Four spinless fermions in a triple well, in one dimension

Four spinless fermions (ħ = m = 1) move in the continuum on the whole line, in the potential v(x) = −5.5/cosh²((x + 2.5)/0.75) − 5/cosh²(x/0.75) − 6/cosh²((x − 2.5)/0.75). They have the Rydberg-dressed repulsion w(r) = 1/[1 + (r/2)⁶]. E is the lowest level.

Bounds, including those on v and orbital energies, are rounded outwards (lower ones down, upper ones up). Gaps come from the printed numbers.

Cutting the line at ±18 with Neumann conditions can only lower E, and v ≥ −0.001 outside. With one, two, three or four particles out there, their repulsion dropped and the rest bounded as below, the energy is at least −10.701 − 0.001 = −10.702, −7.881 − 2 × 0.001 = −7.883, −4.144 − 3 × 0.001 = −4.147 or −4 × 0.001 = −0.004. So a lower bound for |x| < 18 holds on the whole line, up to −10.702.

Inside the cuts, orbitals 1 to 8 have energies of at least −4.144, −3.747, −3.398, −1.466, −1.129, −0.514, 0.002, 0.005. Dropping w gives E ≥ −4.144 − 3.747 − 3.398 − 1.466 = −12.755.

A preliminary trial state gives E ≤ −10.79. Bazley's inequality w ≥ P[P(w + c)⁻¹P]⁻¹P − c holds for any projection P and shift c > 0. If P keeps the orbital products with energy under the cutoff −10.79 + 6c, all others stay at or above −10.79, and a finite matrix gives the bound. Projected singly, the pairs in the orbitals (1,2,3,4), even or odd under exchange, would trade means for harmonic means:
pair | number | ⟨w⟩ | 1/⟨1/(w + 0.1)⟩ − 0.1
(1,2) odd | 1 | 0.012 − 0.0002 ≈ 0.012 | 0.007
(1,3) odd | 1 | 0.305 − 0.007 ≈ 0.298 | 0.170
(1,4) odd | 1 | 0.639 − 0.019 ≈ 0.620 | 0.229
(2,3) odd | 1 | 0.334 − 0.031 ≈ 0.303 | 0.175
(2,4) odd | 1 | 0.263 − 0.010 ≈ 0.253 | 0.060
(3,4) odd | 1 | 0.602 − 0.022 ≈ 0.580 | 0.245
First order is about −12.755 + 0.012 + 0.298 + 0.620 + 0.303 + 0.253 + 0.580 ≈ −10.689. The cutoff −10.19 keeps 19 states and gives −11.052. The best trial state's main configurations in the first eight orbitals have these uncertified weights.
orbitals | energy | in that matrix's lowest state | in the best trial state (hard-wall orbitals)
(1,2,3,4) | −4.144 − 3.747 − 3.398 − 1.466 = −12.755 | 0.8533 | 0.8599
(1,2,3,6) | −4.144 − 3.747 − 3.398 − 0.514 = −11.803 | 0.0713 | 0.0617
(1,2,3,5) | −4.144 − 3.747 − 3.398 − 1.129 = −12.418 | 0.0459 | 0.0377
(1,2,3,7) | −4.144 − 3.747 − 3.398 + 0.002 = −11.287 | 0.0023 | 0.0067
(1,2,3,8) | −4.144 − 3.747 − 3.398 + 0.005 = −11.284 | 0.0012 | 0.0045
all others | – | 0.0260 | 0.0295

Rayleigh–Ritz with walls at ±18 gives upper bounds, and gaps are relative to w's effect, 1.96.
c | cutoff | Neumann states | lower | upper | gap | time
0.1 | −10.19 | 19 | −11.06 | −10.77 | 15% | 0.15 s
0.3 | −8.99 | 46 | −10.863 | −10.793 | 3.6% | 0.21 s
0.5 | −7.79 | 149 | −10.822 | −10.796 | 1.3% | 0.37 s
0.7 | −6.59 | 440 | −10.809 | −10.797 | 0.61% | 0.83 s
1 | −4.79 | 1216 | −10.8044 | −10.7984 | 0.31% | 2.6 s
So −10.8044 ≤ E ≤ −10.7984. Removing particles in turn leaves three particles in [−10.7003, −10.6977], costing 0.0981 to 0.1067, then two particles in [−7.88045, −7.88044], costing 2.81725 to 2.81986, then one particle in [−4.14326, −4.14325], costing 3.73718 to 3.73720.

Other repulsions give:
w | E
0.1/[1 + (r/2)⁶] | [−12.54688, −12.54675]
0.25/[1 + (r/2)⁶] | [−12.24285, −12.24221]
0.5/[1 + (r/2)⁶] | [−11.7500, −11.7449]
1.5/[1 + (r/2)⁶] | [−10.430, −10.387]